Classical Heisenberg spins on the two-leg ladder, with J₁, J₁′, J₂, J₃ and J₄

The infinite two-leg ladder consists of the integer points (x, y) with y = 0 or 1, with metric R² = x² + y². Each site has a classical unit vector S in three dimensions, and H = Σ J Sᵢ·Sⱼ, counting each pair once, with couplings labelled by symmetry class.

class | R² | example | pairs per site
1 | 1 | (0,0) to (1,0) | 1
1′ | 1 | (0,0) to (0,1) | 1/2
2 | 2 | (0,0) to (1,1) | 1
3 | 4 | (0,0) to (2,0) | 1
4 | 5 | (0,0) to (2,1) | 1

Bound the ground-state energy per site, E₀, for (J₁, J₁′, J₂, J₃, J₄) = (5, 1, 1, 1, 1), (12, −5, 2, 5, 2), (3, −1, 2, 1, 2) and (−5, 2, 2, 2, −3).

Decimal bounds are rounded outwards (lower ones down, upper ones up). Gaps come from the printed bounds.

The Luttinger–Tisza method relaxes |S| = 1 on every site to ⟨|S|²⟩ = 1 on average. The energy is then a quadratic form in Fourier modes, so E₀ ≥ min λ(k), where λ is the lowest eigenvalue of Λ = ½ Σ J e^(ik·r), summed over the separations r from one sublattice to another. Here k·r = ux, and the sublattices are those of (0,0) and (0,1). The nonzero upper entries are
Λ₁₁ = Λ₂₂ = J₁ cos u + J₃ cos 2u
Λ₁₂ = (1/2)J₁′ + J₂ cos u + J₄ cos 2u

Symmetric points of the zone, with some exact eigenvalues, are:
k₁ = 0°: (2J₁ − J₁′ − 2J₂ + 2J₃ − 2J₄)/2, (2J₁ + J₁′ + 2J₂ + 2J₃ + 2J₄)/2
k₂ = 180°: (2J₂ + 2J₃ − 2J₁ − J₁′ − 2J₄)/2, (J₁′ + 2J₃ + 2J₄ − 2J₁ − 2J₂)/2

For (5, 1, 1, 1, 1), in terms of each class's mean C = ⟨Sᵢ·Sⱼ⟩, the energy per site is E = 5C₁ + (1/2)C₁′ + C₂ + C₃ + C₄ ≥ −17/2. A squared sum of the spins a, b, c, … of a cluster is never negative, and averaging it over the cluster's symmetry images constrains these means. Brackets give the classes of its pairs. Elaborate squares can do better than simple ones, but are listed only where they match the best bound from λ.
On the straight row a (0,0), b (1,0), c (2,0) [ab, bc in class 1; ac in 3], ⟨|a + 2b + c|²⟩ = 6 + 8C₁ + 2C₃, so L₁ = 3 + 4C₁ + C₃ ≥ 0.
On the parallelogram a (−1,0), b (0,0), c (0,1), d (1,1) [ab, cd in 1; bc in 1′; ac, bd in 2; ad in 4], ⟨|a + b + c + d|²⟩ = 4 + 4C₁ + 2C₁′ + 4C₂ + 2C₄, so L₂ = 2 + 2C₁ + C₁′ + 2C₂ + C₄ ≥ 0. So E + 9/2 = L₁ + (1/2)L₂ + (1/2)(1 + C₄) ≥ 0.
In floating point, λ = 7/2, −9/2 at the symmetric points. The least found is −9/2, at k₂.
Collinear spins at azimuth k·r + φ on the site at r (one φ for each sublattice), with k = 180°, φ = (0°, 180°), all at polar angle 90° (as whenever none is given), have C = (−1, −1, 1, 1, −1) and E = −9/2. So E₀ = −9/2. Relative to the size of the upper bound, the gaps were 89% (bonds) and 0 (squares). The lower bound used only ⟨|S|²⟩ = 1, so it holds for every mode. The uniform mode has eigenvalue 17/2, so at magnetization M, E ≥ −9/2 + 13M², and a field h ≥ 26, which adds −hM, saturates the spins.

For (12, −5, 2, 5, 2), E = 12C₁ − (5/2)C₁′ + 2C₂ + 5C₃ + 2C₄ ≥ −47/2.
On (0,0), (1,0), (2,1) [ab in 1; bc in 2; ac in 4], L₃ = ⟨|a + b + c|²⟩ = 3 + 2C₁ + 2C₂ + 2C₄ ≥ 0.
On the sites of L₁, L₄ = ⟨|a + b + c|²⟩ = 3 + 4C₁ + 2C₃ ≥ 0. So E + 13 = L₃ + (5/2)L₄ + (5/2)(1 − C₁′) ≥ 0.
Here λ = 31/2, −19/2 at the symmetric points. The least found is −13, at k = 120°.
Coplanar spins with k = 120°, φ = (0°, 0°) have C = (−1/2, 1, −1/2, −1/2, −1/2) and E = −13. So E₀ = −13. The gaps were 81% (bonds) and 0 (squares).

For (3, −1, 2, 1, 2), E = 3C₁ − (1/2)C₁′ + 2C₂ + C₃ + 2C₄ ≥ −17/2.
On (0,0), (2,0), (1,1) [ac, bc in 2; ab in 3], L₅ = ⟨|a + b + c|²⟩ = 3 + 4C₂ + 2C₃ ≥ 0.
On a (0,0), b (1,0), c (2,0), d (0,1) [ab, bc in 1; ad in 1′; bd in 2; ac in 3; cd in 4], L₆ = ⟨|a + b + 2c + d|²⟩ = 7 + 6C₁ + 2C₁′ + 2C₂ + 4C₃ + 4C₄ ≥ 0. So E + 37/8 = (3/4)L₃ + (3/16)L₄ + (1/16)L₅ + (1/8)L₆ + (3/4)(1 − C₁′) ≥ 0.
Here λ = 1/2, −5/2 at the symmetric points. The least found is −4.5417, at k = 114.6°. A grid of N steps along each reciprocal period misses at most B(2π/N)²/8, where B sums bounds on Λ's second derivatives in those phases. With B = 17, the grids N = 8, 64, 8192 (refined only where needed, in interval arithmetic) have the least λ = −4.0355, −4.5347, −4.54167, and so prove E₀ ≥ −5.35, −4.556, −4.5417.
Coplanar spins with k = 114.6°, φ = (0°, 0°) have C = (−0.41628, 1, −0.41628, −0.65342, −0.65342) and E ≤ −4.5416. So −4.5417 ≤ E₀ ≤ −4.5416. The gaps were 87% (bonds), 1.8% (squares) and 0.0022% (Luttinger–Tisza, all from the grid and rounding).

For (−5, 2, 2, 2, −3), E = −5C₁ + C₁′ + 2C₂ + 2C₃ − 3C₄ ≥ −13.
On the sites of L₃, L₇ = ⟨|b + c − a|²⟩ = 3 − 2C₁ + 2C₂ − 2C₄ ≥ 0.
On the sites of L₆, L₈ = ⟨|a − b + 2c − d|²⟩ = 7 − 6C₁ − 2C₁′ + 2C₂ + 4C₃ − 4C₄ ≥ 0.
On the sites of L₁, L₉ = ⟨|a − b + c|²⟩ = 3 − 4C₁ + 2C₃ ≥ 0.
On the square a (0,0), b (1,0), c (0,1), d (1,1) [ab, cd in 1; ac, bd in 1′; ad, bc in 2], ⟨|a − b + c − d|²⟩ = 4 − 4C₁ + 4C₁′ − 4C₂, so L₁₀ = 1 − C₁ + C₁′ − C₂ ≥ 0. So E + 59/8 = (3/4)L₇ + (3/8)L₈ + (1/4)L₉ + (1/4)L₁₀ + (3/2)(1 + C₁′) ≥ 0.
Here λ = −3, 3 at the symmetric points. The least found is −7.2250, at k = 69.5°. With B = 27, the grids N = 8, 64, 8192 have the least λ = −6, −7.2143, −7.2250, and so prove E₀ ≥ −8.09, −7.247, −7.2251.
Coplanar spins with k = 69.5°, φ = (0°, 180°) have C = (0.3502, −1, −0.3502, −0.7547, 0.7547) and E ≤ −7.2249. So −7.2251 ≤ E₀ ≤ −7.2249. The gaps were 80% (bonds), 2.1% (squares) and 0.0028% (Luttinger–Tisza, all from the grid and rounding).